Temple and Lehmann bounds for a power-law potential in the g wave

In the continuum in three dimensions, H = −∇² + V(r) (ħ = 1, mass ½), with V(r) = r⁵. Bound the lowest level E with ℓ = 4, using N-term polynomials in r times r⁵ e^(−4r) or in r² times r⁵ e^(−1.5r²) as reduced radial functions. Errors are relative to the kinetic energy.

Bounds are rounded outwards (lower ones down, upper ones up), and Temple's parameter ρ is rounded down. Errors and the gap come from the printed numbers.

Temple's bound, E ≥ ⟨H⟩ − σ²/(ρ − ⟨H⟩) with σ² = ⟨H²⟩ − ⟨H⟩², follows from (H − E)(H − ρ) ≥ 0. It needs a ρ above ⟨H⟩ and no higher than the rest of this sector's spectrum. Interval arithmetic shows V ≥ −13.55 + 9.3636r². That harmonic potential, a constant plus b²r² with b = 3.06, adds b(4n + 11) to that constant for n nodes. It therefore has its second level at −13.55 + 3.06·15 ≈ 32.350, so take ρ = 32.35. For reference, node counting gives 22.4229808 < E < 22.4229810, with a kinetic energy near 16.0. The tables give the N-term Ritz upper bound, that state's variance and Temple bound, and Lehmann's lower bound. Brackets give errors from the middle of the node count's interval.

For u = r⁵ e^(−4r), Hu/u = 40/r − 16 + r⁵. ⟨1/r⟩ = 4/5 = 0.8 and ⟨r⁵⟩ = 45045/4096 ≈ 10.9973, so ⟨H⟩ ≈ 26.9973. The square is 1600/r² − 1280/r + 256 + 80r⁴ − 32r⁵ + r¹⁰, so ⟨H²⟩ ≈ 1137.778 − 1024.000 + 256.000 + 469.219 − 351.914 + 624.398 ≈ 1111.48 and σ² ≈ 382.63. Temple subtracts 382.63/5.3527 ≈ 71.48.
With u normalized and ru added, the matrices of 1, H and H² are S ≈ [[1, 1.375], [1.375, 2.0625]], H ≈ [[26.9973, 39.9946], [39.9946, 69.7386]] and G ≈ [[1111.48, 2167.88], [2167.88, 5246.39]]. From the unrounded entries, Ritz's equation is λ² − 89.8055λ + 1647.62 ≈ 0. Lehmann's bound, the best Temple bound in the span, is the root below ρ of det(G − ρH − λ(H − ρS)), here λ² − 205.223λ + 1431.29 ≈ 0.
N | Ritz | its σ² | its Temple bound | Lehmann
1 | 26.998 (29%) | 382.6 | −44.5 (418%) | −44.5 (418%)
2 | 25.71 (21%) | 128.4 | 6.3 (101%) | 7.2 (95%)
3 | 24.18 (11%) | 373 | −21.5 (275%) | 8.5 (87%)
4 | 23.01 (3.7%) | 119 | 10.2 (76%) | 18.3 (26%)
6 | 22.69 (1.7%) | 234.6 | −1.6 (150%) | 20.1 (15%)
8 | 22.54 (0.73%) | 65.2 | 15.8 (41%) | 21.79 (4.0%)
At N = 8 (50 ms), the Ritz state's innermost 1% of probability carries 7% of σ², and its outermost 1% carries 90%.

For u = r⁵ e^(−1.5r²), Hu/u = 33 − 9r² + r⁵. ⟨r²⟩ = 11/6 ≈ 1.83333 and ⟨r⁵⟩ = 512√3/(81√π) ≈ 6.17690, so ⟨H⟩ ≈ 22.6769. The square is 1089 − 594r² + 81r⁴ + 66r⁵ − 18r⁷ + r¹⁰, so ⟨H²⟩ ≈ 1089.00000 − 1089.00000 + 321.75000 + 407.67546 − 296.49124 + 89.09915 ≈ 522.0334 and σ² ≈ 7.792. Temple subtracts 7.792/9.673 ≈ 0.8055.
Adding r²u gives S ≈ [[1, 1.83333], [1.83333, 3.97222]], H ≈ [[22.6769, 41.2217], [41.2217, 98.4569]] and G ≈ [[522.033, 946.652], [946.652, 2659.18]]. From the unrounded entries, Ritz's equation is λ² − 61.1807λ + 872.943 ≈ 0. Lehmann's is λ² − 69.8849λ + 1052.20 ≈ 0.
N | Ritz | its σ² | its Temple bound | Lehmann
1 | 22.68 (1.6%) | 7.79 | 21.87 (3.5%) | 21.87 (3.5%)
2 | 22.67 (1.5%) | 8.44 | 21.79 (4.0%) | 21.95 (3.0%)
3 | 22.43396 (0.069%) | 1.021 | 22.330 (0.58%) | 22.351 (0.45%)
4 | 22.42962 (0.041%) | 0.453 | 22.383 (0.25%) | 22.393 (0.19%)
6 | 22.423063 (0.00051%) | 0.00960 | 22.42209 (0.0056%) | 22.42212 (0.0054%)
8 | 22.4229895 (0.000054%) | 0.00283 | 22.42270 (0.0018%) | 22.42279 (0.0012%)
At N = 8 (60 ms), the Ritz state's innermost 1% of probability carries 1% of σ², and its outermost 1% carries 94%. The node count's ρ = 37.1 would take Lehmann's bound to 22.42286 (0.00076%).

With ρ = 32.35, the tables give at best 22.42279 ≤ E ≤ 22.4229895, a gap of 0.0012%.